Consistent marginals for the spin-(2, ½) Heisenberg chain with single-ion anisotropy and a field along x

Each cell n ∈ ℤ has spins aₙ and bₙ of lengths 2 and ½ (ħ = 1), and

H = Σₙ [aₙ·bₙ + bₙ·aₙ₊₁ + 2 (aᶻₙ)² − 0.5 (aˣₙ + bˣₙ)].

Bound the ground-state energy per cell, e, by requiring a cluster's density matrix to look translation invariant.

Gaps and percentages come from the printed, rounded numbers, unless stated otherwise.

On the consecutive sites a₁, b₁, a₂, b₂ (written a₁…b₂), sharing each term equally among its copies gives

K = (1/2) (a₁·b₁ + a₂·b₂) + b₁·a₂ + (aᶻ₁)² + (aᶻ₂)² − (1/4) (aˣ₁ + aˣ₂ + bˣ₁ + bˣ₂),

whose translates add up to H. The lowest of the 100 levels of K is −2.2075. So e ≥ −2.208 (bounds are verified and rounded outwards). Averaged over translations, the true state has the same reduced density matrix (marginal) on a₁b₁ and a₂b₂, and minimizing ⟨K⟩ under that condition raises the bound to −2.058. To see what matters, each row below requires one more operator to have the same mean on all its copies in the cluster. Each was picked for its gain and simplicity, from up to 13 tried at that step.

operator | copies' means in the previous optimal density matrix | e ≥ | part of the full gain so far | lost if only this row is dropped (from unrounded values)
aₙ·bₙ | −0.84, −1.36 | −2.117 | 61% | under 0.1%
(aᶻₙ)²bˣₙ | −0.100, −0.180 | −2.101 | 71% | under 0.1%
(aˣₙ)² | 3.32, 3.14 | −2.091 | 78% | 0.3%
(aᶻₙ)² | 0.33, 0.42 | −2.082 | 84% | 17%
aˣₙ | 1.51, 1.40 | −2.062 | 97% | 15%
bˣₙ | −0.368, −0.387 | −2.059 | 99% | 2%

The multipliers of these conditions add terms that cancel between translates. Rounded, they give the certificate

K′ = 0.5 a₁·b₁ + 0.5 a₂·b₂ + b₁·a₂ + 0.25 (aᶻ₁)² + 1.75 (aᶻ₂)² − 0.5 aˣ₂ + 0.25 bˣ₁ − 0.75 bˣ₂.

The multiplier of (aᶻₙ)²bˣₙ rounds to zero. The multiplier of (aˣₙ)² rounds to zero. The lowest of the 100 levels of K′ is −2.06603. So e ≥ −2.067. The last row's −2.059 uses the multipliers before rounding, and the full −2.058 uses all the conditions, in separate certificates.

Matrix-product states of bond dimension χ give e ≤ −2.002 (χ = 2), −2.012 (χ = 4) and −2.013 (χ = 8 to 32). The best product state found has −1.609, so the correlation energy is about 0.404. The table's three lower bounds impose no condition, equal means for the terms of H, and equal marginals. The gap from the third to −2.013 is given relative to the correlation energy.

best cluster tried of each length | states | no condition | terms of H | marginals | gap | time
a₁b₁a₂ | 50 | −2.185 | −2.185 | −2.185 | 43% | 0.03 s
a₁…b₂ | 100 | −2.208 | −2.059 | −2.058 | 11% | 0.1 s
b₁…b₃ | 200 | −2.109 | −2.032 | −2.031 | 4.5% | 0.7 s

Hence −2.031 ≤ e ≤ −2.013. The lower bound comes from the marginals on b₁…b₃, by a separate certificate that is not printed. On b₁…b₃, operators outside H close 5% of the gap left at −2.032.

uncertified mean | optimum on 4 spins | on 5 | trial state
aₙ·bₙ | −1.146 | −1.130 | −1.114
bₙ·aₙ₊₁ | −1.146 | −1.130 | −1.114
(aᶻₙ)² | 0.386 | 0.393 | 0.393
aˣₙ | 1.442 | 1.505 | 1.551
bˣₙ | −0.369 | −0.392 | −0.409
(aᶻₙ)²bˣₙ | −0.127 | −0.135 | −0.141
(aˣₙ)² | 3.196 | 3.238 | 3.288

The optimum has entropy under 0.01 bits on a₁…b₂ but 0.68 on a₁b₁, a drop that no translation-invariant state can have. On b₁…b₃ the drop is 0.59 bits.

With coefficient g on O = aˣₙ + bˣₙ, equal marginals within b₁…b₃ and freshly optimized trial states with χ ≤ 16 give:

g | e ≥ | e ≤ | product state | gap | ⟨O⟩ at the optimum | in the trial state
−0.25 | −1.769 | −1.740 | −1.309 | 6.7% | 0.961 | 1.029
−0.5 | −2.031 | −2.013 | −1.609 | 4.5% | 1.113 | 1.142
−0.75 | −2.320 | −2.307 | −1.922 | 3.4% | 1.195 | 1.210
−1 | −2.6252 | −2.6165 | −2.2446 | 2.3% | 1.248 | 1.257
−1.5 | −3.2679 | −3.2621 | −2.9096 | 1.6% | 1.316 | 1.320